Three Coulomb attractions of strengths 2, 1 and 6 between masses 2, 2 and 3

In the 3D continuum (ħ = 1), three particles with masses 2, 2 and 3 have
H = p₁²/4 + p₂²/4 + p₃²/6 − 2/r₁₂ − 1/r₁₃ − 6/r₂₃.
E is the bottom of the spectrum at zero total momentum, with no exchange symmetry imposed.

Final and intermediate bounds are rounded outwards (lower ones down, upper ones up), with their coefficients rounded in the safe direction and the minima after the result to the nearest. Gaps come from the printed bounds.

1. Pairs. If the momentum k is conjugate to a separation r, then ak² − g/r is a hydrogen atom, so at least −g²/(4a). A sum of such terms is at least the sum of their minima. If each particle splits its kinetic energy equally among its pairs, they get a = 1/4, 5/24, 5/24, and E ≥ −(4/(1/4) + 1/(5/24) + 36/(5/24))/4 = −48.4.

2. Pairs at zero total momentum. Each of these momenta is conjugate to its pair's separation, and is squared using p₁ + p₂ + p₃ = 0:
k₁₂ = 5p₁/6 − p₂/6, k₁₂² = 5p₁²/6 + p₂²/6 − 5p₃²/36
k₁₃ = 0.9p₁ − p₃/10, k₁₃² = 0.9p₁² − 0.09p₂² + p₃²/10
k₂₃ = 0.53p₂ − 0.47p₃, k₂₃² = −0.2491p₁² + 0.53p₂² + 0.47p₃²
The kinetic energy is at least 0.275k₁₂² + 0.135k₁₃² + 0.407k₂₃², term by term:
p₁²: (5/6)·0.275 + 0.9·0.135 − 0.2491·0.407 ≤ 1/4
p₂²: (1/6)·0.275 − 0.09·0.135 + 0.53·0.407 ≤ 1/4
p₃²: −(5/36)·0.275 + 0.1·0.135 + 0.47·0.407 ≤ 1/6
So E ≥ −(4/0.275 + 1/0.135 + 36/0.407)/4 ≥ −27.61.

3. Local energy. The positive ψ = exp(−2r₁₂ − 1.2r₁₃ − 7.2r₂₃) cancels every 1/r, and by Barta's inequality E is at least the least value of
Hψ/ψ = −2 − 0.6 − 21.6 − 1.2·cos θ₁ − 7.2·cos θ₂ − 2.88·cos θ₃,
where θᵢ is the triangle's angle at i. With unit vectors eᵢ along the opposite sides, taken round the triangle, Σ wᵢ cos θᵢ = w₁w₂w₃(Σ 1/wᵢ² − |Σ eᵢ/wᵢ|²)/2. Here that vector's length is at least 5/6 − 5/36 − 25/72 ≥ 0, so the cosine terms are largest on a line with particle 1 in the middle, where they give 7.2 + 2.88 − 1.2 = 8.88. So E ≥ −33.08.

4. A trial state. Any state's mean energy bounds E from above. Put r₁₂ = x + y, r₁₃ = x + z, r₂₃ = y + z, with volume r₁₂r₁₃r₂₃ dx dy dz. For the weight exp(−αx − βy − γz), let Π = αβγ. In units of 1/Π³, the overlap (the integral of 1) is 2(α + β + γ)(αβ + αγ + βγ) − 4Π, and the integral of 1/r₁₂ is 2α²β² + (α + β + γ)Π. By parts, ψ = e^(−F) has ⟨p²⟩ = ⟨∇²F⟩/2. Take ψ = exp(−r₁₂ − r₁₃ − 7r₂₃/2).
ψ² has (α, β, γ) = (4, 9, 9), Π = 324 and overlap 2·22·153 − 4·324 = 5436. 1/r₁₂ gives 2·36² + 7128 = 9720, 1/r₁₃ gives 2·36² + 7128 = 9720 and 1/r₂₃ gives 2·81² + 7128 = 20250.
Then p₁² gives 9720 + 9720 = 19440, p₂² gives 9720 + (7/2)·20250 = 80595 and p₃² gives 9720 + (7/2)·20250 = 80595. The kinetic energy is (1/4)·19440 + (1/4)·80595 + (1/6)·80595 = 153765/4 and the net attraction is 2·9720 + 9720 + 6·20250 = 150660.
Multiplying the exponents by λ gives ⟨H⟩ ≤ 7.0717λ² − 27.715λ. At λ ≈ 1.960, E ≤ −27.715²/(4·7.0717) ≤ −27.15.

Result: −27.61 ≤ E ≤ −27.15. Relative to the trial state's total binding, 27.15, the gaps are 78.3% (equal shares), 1.7% (tuned shares) and 21.8% (local energy). A large basis gives −27.20 (uncertified), 0.41 above the lower bound and 0.05 below the upper.

Since ⟨k²⟩ ≥ ⟨1/r⟩², step 2 also shows that the true ground state has Σ a(⟨1/r⟩ − g/(2a))² ≤ 27.61 − 27.15 = 0.46. Hence
⟨1/r₁₂⟩ lies within √(0.46/0.275) of 2/(2·0.275), so between 2.34 and 4.93; the trial state has 3.50.
⟨1/r₁₃⟩ lies within √(0.46/0.135) of 1/(2·0.135), so between 1.85 and 5.55; the trial state has 3.50.
⟨1/r₂₃⟩ lies within √(0.46/0.407) of 6/(2·0.407), so between 6.30 and 8.44; the trial state has 7.30.

Second case. Three particles with masses 2, 2 and 3 have
H = p₁²/4 + p₂²/4 + p₃²/6 − 3/r₁₂ − 2/r₁₃ − 4/r₂₃.

1. Pairs. If each particle splits its kinetic energy equally among its pairs, they get a = 1/4, 5/24, 5/24, and E ≥ −(9/(1/4) + 4/(5/24) + 16/(5/24))/4 = −33.

2. Pairs at zero total momentum.
k₁₂ = 5p₁/8 − 3p₂/8, k₁₂² = 5p₁²/8 + 3p₂²/8 − 15p₃²/64
k₁₃ = 2p₁/3 − p₃/3, k₁₃² = 2p₁²/3 − 2p₂²/9 + p₃²/3
k₂₃ = p₂/2 − p₃/2, k₂₃² = −p₁²/4 + p₂²/2 + p₃²/2
The kinetic energy is at least 88k₁₂²/273 + 57k₁₃²/280 + 68k₂₃²/195, term by term:
p₁²: (5/8)(88/273) + (2/3)(57/280) − (1/4)(68/195) = 1/4
p₂²: (3/8)(88/273) − (2/9)(57/280) + (1/2)(68/195) = 1/4
p₃²: −(15/64)(88/273) + (1/3)(57/280) + (1/2)(68/195) = 1/6
So E ≥ −(9/(88/273) + 4/(57/280) + 16/(68/195))/4 ≥ −23.37.

3. Local energy. The positive ψ = exp(−3r₁₂ − 2.4r₁₃ − 4.8r₂₃) cancels every 1/r, and by Barta's inequality E is at least the least value of
Hψ/ψ = −9/2 − 2.4 − 9.6 − 3.6·cos θ₁ − 7.2·cos θ₂ − 3.84·cos θ₃,
where θᵢ is the triangle's angle at i. Dropping the square leaves (7.2·3.84/3.6 + 7.2·3.6/3.84 + 3.84·3.6/7.2)/2 = 8.175. So E ≥ −24.68.

4. A trial state. Take ψ = exp(−r₁₂ − r₁₃ − 3r₂₃/2).
ψ² has (α, β, γ) = (4, 5, 5), Π = 100 and overlap 2·14·65 − 4·100 = 1420. 1/r₁₂ gives 2·20² + 1400 = 2200, 1/r₁₃ gives 2·20² + 1400 = 2200 and 1/r₂₃ gives 2·25² + 1400 = 2650.
Then p₁² gives 2200 + 2200 = 4400, p₂² gives 2200 + (3/2)·2650 = 6175 and p₃² gives 2200 + (3/2)·2650 = 6175. The kinetic energy is (1/4)·4400 + (1/4)·6175 + (1/6)·6175 = 44075/12 and the net attraction is 3·2200 + 2·2200 + 4·2650 = 21600.
Multiplying the exponents by λ gives ⟨H⟩ ≤ 2.5866λ² − 15.211λ. At λ ≈ 2.940, E ≤ −15.211²/(4·2.5866) ≤ −22.36.

Result: −23.37 ≤ E ≤ −22.36. Relative to the trial state's total binding, 22.36, the gaps are 47.6% (equal shares), 4.5% (tuned shares) and 10.4% (local energy). A large basis gives −22.41 (uncertified).

Since ⟨k²⟩ ≥ ⟨1/r⟩², step 2 also shows that the true ground state has Σ a(⟨1/r⟩ − g/(2a))² ≤ 23.37 − 22.36 = 1.01. Hence
⟨1/r₁₂⟩ lies within √(1.01/(88/273)) of 3/(2·(88/273)), so between 2.88 and 6.43; the trial state has 4.55.
⟨1/r₁₃⟩ lies within √(1.01/(57/280)) of 2/(2·(57/280)), so between 2.68 and 7.14; the trial state has 4.55.
⟨1/r₂₃⟩ lies within √(1.01/(68/195)) of 4/(2·(68/195)), so between 4.03 and 7.44; the trial state has 5.49.

Third case. Three particles with masses 2, 2 and 3 have
H = p₁²/4 + p₂²/4 + p₃²/6 − 3/r₁₂ − 2/r₁₃ − 6/r₂₃.

1. Pairs. If each particle splits its kinetic energy equally among its pairs, they get a = 1/4, 5/24, 5/24, and E ≥ −(9/(1/4) + 4/(5/24) + 36/(5/24))/4 = −57.

2. Pairs at zero total momentum.
k₁₂ = 3p₁/4 − p₂/4, k₁₂² = 3p₁²/4 + p₂²/4 − 3p₃²/16
k₁₃ = 0.8p₁ − p₃/5, k₁₃² = 0.8p₁² − 0.16p₂² + p₃²/5
k₂₃ = 0.54p₂ − 0.46p₃, k₂₃² = −0.2484p₁² + 0.54p₂² + 0.46p₃²
The kinetic energy is at least 0.269k₁₂² + 0.182k₁₃² + 0.392k₂₃², term by term:
p₁²: (3/4)·0.269 + 0.8·0.182 − 0.2484·0.392 ≤ 1/4
p₂²: (1/4)·0.269 − 0.16·0.182 + 0.54·0.392 ≤ 1/4
p₃²: −(3/16)·0.269 + 0.2·0.182 + 0.46·0.392 ≤ 1/6
So E ≥ −(9/0.269 + 4/0.182 + 36/0.392)/4 ≥ −36.82.

3. Local energy. The positive ψ = exp(−3r₁₂ − 2.4r₁₃ − 7.2r₂₃) cancels every 1/r, and by Barta's inequality E is at least the least value of
Hψ/ψ = −9/2 − 2.4 − 21.6 − 3.6·cos θ₁ − 10.8·cos θ₂ − 5.76·cos θ₃,
where θᵢ is the triangle's angle at i. With unit vectors eᵢ along the opposite sides, taken round the triangle, Σ wᵢ cos θᵢ = w₁w₂w₃(Σ 1/wᵢ² − |Σ eᵢ/wᵢ|²)/2. Here that vector's length is at least 5/18 − 5/54 − 25/144 ≥ 0, so the cosine terms are largest on a line with particle 1 in the middle, where they give 10.8 + 5.76 − 3.6 = 12.96. So E ≥ −41.46.

4. A trial state. Take ψ = exp(−3r₁₂/2 − 3r₁₃/2 − 7r₂₃/2).
ψ² has (α, β, γ) = (6, 10, 10), Π = 600 and overlap 2·26·220 − 4·600 = 9040. 1/r₁₂ gives 2·60² + 15600 = 22800, 1/r₁₃ gives 2·60² + 15600 = 22800 and 1/r₂₃ gives 2·100² + 15600 = 35600.
Then p₁² gives (3/2)·22800 + (3/2)·22800 = 68400, p₂² gives (3/2)·22800 + (7/2)·35600 = 158800 and p₃² gives (3/2)·22800 + (7/2)·35600 = 158800. The kinetic energy is (1/4)·68400 + (1/4)·158800 + (1/6)·158800 = 249800/3 and the net attraction is 3·22800 + 2·22800 + 6·35600 = 327600.
Multiplying the exponents by λ gives ⟨H⟩ ≤ 9.2110λ² − 36.238λ. At λ ≈ 1.967, E ≤ −36.238²/(4·9.2110) ≤ −35.64.

Result: −36.82 ≤ E ≤ −35.64. Relative to the trial state's total binding, 35.64, the gaps are 59.9% (equal shares), 3.3% (tuned shares) and 16.3% (local energy). A large basis gives −35.71 (uncertified).

In the trial state at λ = 1.967, ⟨p₁²⟩ ≈ 29.275, ⟨p₂²⟩ ≈ 67.966 and ⟨p₃²⟩ ≈ 67.966. The pair terms of step 2 then average:
12: 0.269·26.204 − 3·4.9610 ≈ −7.83, against the minimum −8.36
13: 0.182·26.139 − 2·4.9610 ≈ −5.16, against the minimum −5.49
23: 0.392·60.694 − 6·7.7462 ≈ −22.69, against the minimum −22.96